The lowest δ level of OH⁸⁺ at R = 0.9, by local energies

In atomic units and in the 3D continuum, one electron has h = −∇²/2 − 8/r₁ − 1/r₂, with the two centres fixed 0.9 apart. Bound its lowest energy E with angular momentum 2 about the axis.

Final and intermediate bounds are rounded outwards (lower ones down, upper ones up), with their coefficients and those of P rounded in the safe direction. Gaps come from the printed bounds.

1. The united atom. Giving the centres 8/9 and 1/9 of the kinetic energy makes h an average of two atoms of charge 9, whose lowest level here has n = 3: E ≥ −9²/18 = −4.5.

2. Separation. Put ξ = (r₁ + r₂)/0.9, η = (r₂ − r₁)/0.9, x = (1 − η)/2 and ψ = ρ²e^(2iφ)·(ξ + c)^σ·e^(βη − pξ)P(x), with σ = 8.1/(2p) − 3. Then hψ/ψ + 2p²/0.9² = (GP/P − f)/(2r₁r₂), where y = 1/(ξ + c),
f = σ[2pc + σ + 5 − 2(p(c² − 1) + c(σ + 2))y + (σ − 1)(c² − 1)y²] and GP = x(1 − x)(4(p² − β²)P + 4βP′ − P″) + (1 − 2x)((6β − 6.3)P − 3P′).
By Barta's inequality, P > 0 and GP ≥ P·max f prove that h, at angular momentum 2, is at least −2p²/R², with R the distance between the centres. P comes from the power series, and a polynomial is nonnegative on [0, 1] if its coefficients' running sums are. Here ρ and φ are cylindrical coordinates.
At p = 1.32, σ = 8.1/2.64 − 3 ≈ 0.068182, and c = 0.55 gives f ≤ 0.4446 − 0.0295y + 0.0444y² ≤ 0.4446 for 0 < y ≤ 1/1.55.
With β = 1, P = 1 − 0.25x + 0.15x² has GP − 0.4446P = 0.0054 + 0.05575x + 0.32631x² + 0.07784x³ − 0.44544x⁴, with running sums 0.0054, 0.06115, 0.38746, 0.4653, 0.01986.
So E ≥ −2·1.32²/0.9² = −968/225 ≥ −4.30223.
At p = 1.3175, σ = 8.1/2.635 − 3 ≈ 0.074004, and c = 0.547 gives f ≤ 0.48217 − 0.03125y + 0.04803y² ≤ 0.48217 for 0 < y ≤ 1/1.547.
With β = 1, P = 1 − 0.261x + 0.142x² + 0.012x³ has GP − 0.48217P = 0.00083 + 0.00137137x + 0.008925135x² + 0.557933635x³ − 0.51941925x⁴ − 0.0353187x⁵, with running sums 0.00083, 0.00220137, 0.011126505, 0.56906014, 0.04964089, 0.01432219.
So E ≥ −2·1.3175²/0.9² ≥ −4.28595.
At p = 1.3162, σ = 8.1/2.6324 − 3 ≈ 0.077040, and c = 0.546 gives f ≤ 0.50187 − 0.03239y + 0.04991y² ≤ 0.50187 for 0 < y ≤ 1/1.546.
With β = 0.9, P = 1 − 0.4673x + 0.2073x² − 0.0313x³ + 0.0135x⁴ has GP − 0.50187P = 0.00003 + 0.000143611x + 0.001145332152x² + 0.000175307096x³ + 0.062852954264x⁴ − 0.004809066752x⁵ − 0.04980865176x⁶, with running sums 0.00003, 0.000173611, 0.001318943152, 0.001494250248, 0.064347204512, 0.05953813776, 0.009729486.
So E ≥ −2·1.3162²/0.9² ≥ −4.27749.

3. A trial state. Take ρ²e^(2iφ)·e^(−1.3ξ)Y with Y = 1 + 1.1η + 0.7η² + 0.2η³. The volume element is (ξ² − η²)dξ dη. So for charges Z₁ and Z₂ and a decay rate w in ξ, ⟨h⟩ = 2⟨w²(ξ² − 1) + (1 − η²)Y′²/Y² − R(Z₁ + Z₂)ξ − R(Z₁ − Z₂)η⟩/(R²⟨ξ² − η²⟩), with separate averages over ξ and η. The prefactor is harmonic, so it only changes the weights. The weight (ξ² − 1)²e^(−2.6ξ) on ξ > 1 gives ⟨ξ⟩ = 14017/5707 and ⟨ξ²⟩ ≈ 6.667938. Also
Y² = 1 + 2.2η + 2.61η² + 1.94η³ + 0.93η⁴ + 0.28η⁵ + 0.04η⁶ and (1 − η²)Y′² = 1.21 + 3.08η + 2.07η² − 1.4η³ − 2.92η⁴ − 1.68η⁵ − 0.36η⁶.
The weight (1 − η²)²Y² has mean 65512/86625 on |η| < 1, and gives ⟨η⟩ = 4767/16378, ⟨η²⟩ ≈ 0.2029176 and ⟨(1 − η²)Y′²/Y²⟩ = 15695/16378. So
⟨h⟩ ≈ 2(1.3²·5.667938 + 0.9582977 − 8.1·2.456107 − 6.3·0.2910612)/(0.9²(6.667938 − 0.2029176)), and ⟨h⟩ ≤ −4.27410.

Result: −4.27749 ≤ E ≤ −4.2741. Relative to the trial state's total binding, 4.2741, the gaps are 5.3% (united atom), 0.66% (P of degree 2), 0.28% (P of degree 3) and 0.079% (P of degree 4). Numerical separation gives −4.27468 (uncertified), 0.00281 above the lower bound and 0.00058 below the upper. At p = 1.3162, the best functions of ξ and η would have max f ≈ 0.497025 and min GP/P ≈ 0.504442 (uncertified), where the proof has 0.50187 for both.
With the centres' own energy 8/0.9, the total lies between 4.61139 and 4.61479, at least 8.16694 above the separated limit −32/9.

Second case. One electron has h = −∇²/2 − 8/r₁ − 1/r₂, with the two centres fixed 2.2 apart.

1. The united atom. As in the last case.

2. Separation. Put ξ = (r₁ + r₂)/2.2, η = (r₂ − r₁)/2.2, x = (1 − η)/2 and ψ = ρ²e^(2iφ)·(ξ + c)^σ·e^(βη − pξ)P(x), with σ = 19.8/(2p) − 3. Then hψ/ψ + 2p²/2.2² = (GP/P − f)/(2r₁r₂), where y = 1/(ξ + c),
f = σ[2pc + σ + 5 − 2(p(c² − 1) + c(σ + 2))y + (σ − 1)(c² − 1)y²] and GP = x(1 − x)(4(p² − β²)P + 4βP′ − P″) + (1 − 2x)((6β − 15.4)P − 3P′).
At p = 3.111, σ = 19.8/6.222 − 3 ≈ 0.18226, and c = 0.726 gives f ≤ 1.7678 − 0.0412y + 0.0705y² ≤ 1.7678 for 0 < y ≤ 1/1.726.
With β = 2.5, P = 1 − 0.723x + 0.564x² has GP − 1.7678P = 0.0012 + 0.0006034x + 0.976972468x² + 6.820196508x³ − 7.734292176x⁴, with running sums 0.0012, 0.0018034, 0.978775868, 7.798972376, 0.0646802.
So E ≥ −2·3.111²/2.2² ≥ −3.99931.
At p = 3.1, σ = 19.8/6.2 − 3 ≈ 0.19355, and c = 0.724 gives f ≤ 1.8741 − 0.0437y + 0.0743y² ≤ 1.8741 for 0 < y ≤ 1/1.724.
With β = 2.4, P = 1 − 0.959x + 0.649x² − 0.213x³ + 0.123x⁴ has GP − 1.8741P = 0.0029 + 0.0038619x − 0.0036909x² + 0.0141833x³ + 1.2312857x⁴ + 0.6972x⁵ − 1.8942x⁶, with running sums 0.0029, 0.0067619, 0.003071, 0.0172543, 1.24854, 1.94574, 0.05154.
So E ≥ −2·3.1²/2.2² = −961/242 ≥ −3.97108.

3. A trial state. Take ρ²e^(2iφ)·e^(−3ξ)Y with Y = 1 + 2.6η + 4η² + 5η³ + 3η⁴. The weight (ξ² − 1)²e^(−6ξ) on ξ > 1 gives ⟨ξ⟩ = 179/114 and ⟨ξ²⟩ = 293/114. Also
Y² = 1 + 5.2η + 14.76η² + 30.8η³ + 48η⁴ + 55.6η⁵ + 49η⁶ + 30η⁷ + 9η⁸ and (1 − η²)Y′² = 6.76 + 41.6η + 135.24η² + 260.8η³ + 275η⁴ + 57.6η⁵ − 273η⁶ − 360η⁷ − 144η⁸.
The weight (1 − η²)²Y² has mean about 3.498553 on |η| < 1, and gives ⟨η⟩ ≈ 0.5735914, ⟨η²⟩ ≈ 0.3839619 and ⟨(1 − η²)Y′²/Y²⟩ ≈ 4.815374. So
⟨h⟩ ≈ 2(3²·1.570175 + 4.815374 − 19.8·1.570175 − 15.4·0.5735914)/(2.2²(2.570175 − 0.3839619)), and ⟨h⟩ ≤ −3.96470.

Result: −3.97108 ≤ E ≤ −3.9647. Relative to the trial state's total binding, 3.9647, the gaps are 13.5% (united atom), 0.87% (P of degree 2) and 0.16% (P of degree 4). Numerical separation gives −3.96685 (uncertified). At p = 3.1, the best functions of ξ and η would have max f ≈ 1.86946 and min GP/P ≈ 1.89163 (uncertified), where the proof has 1.8741 for both.
With the centres' own energy 8/2.2, the total lies between −0.33472 and −0.32833, at least 3.22083 above the separated limit −32/9.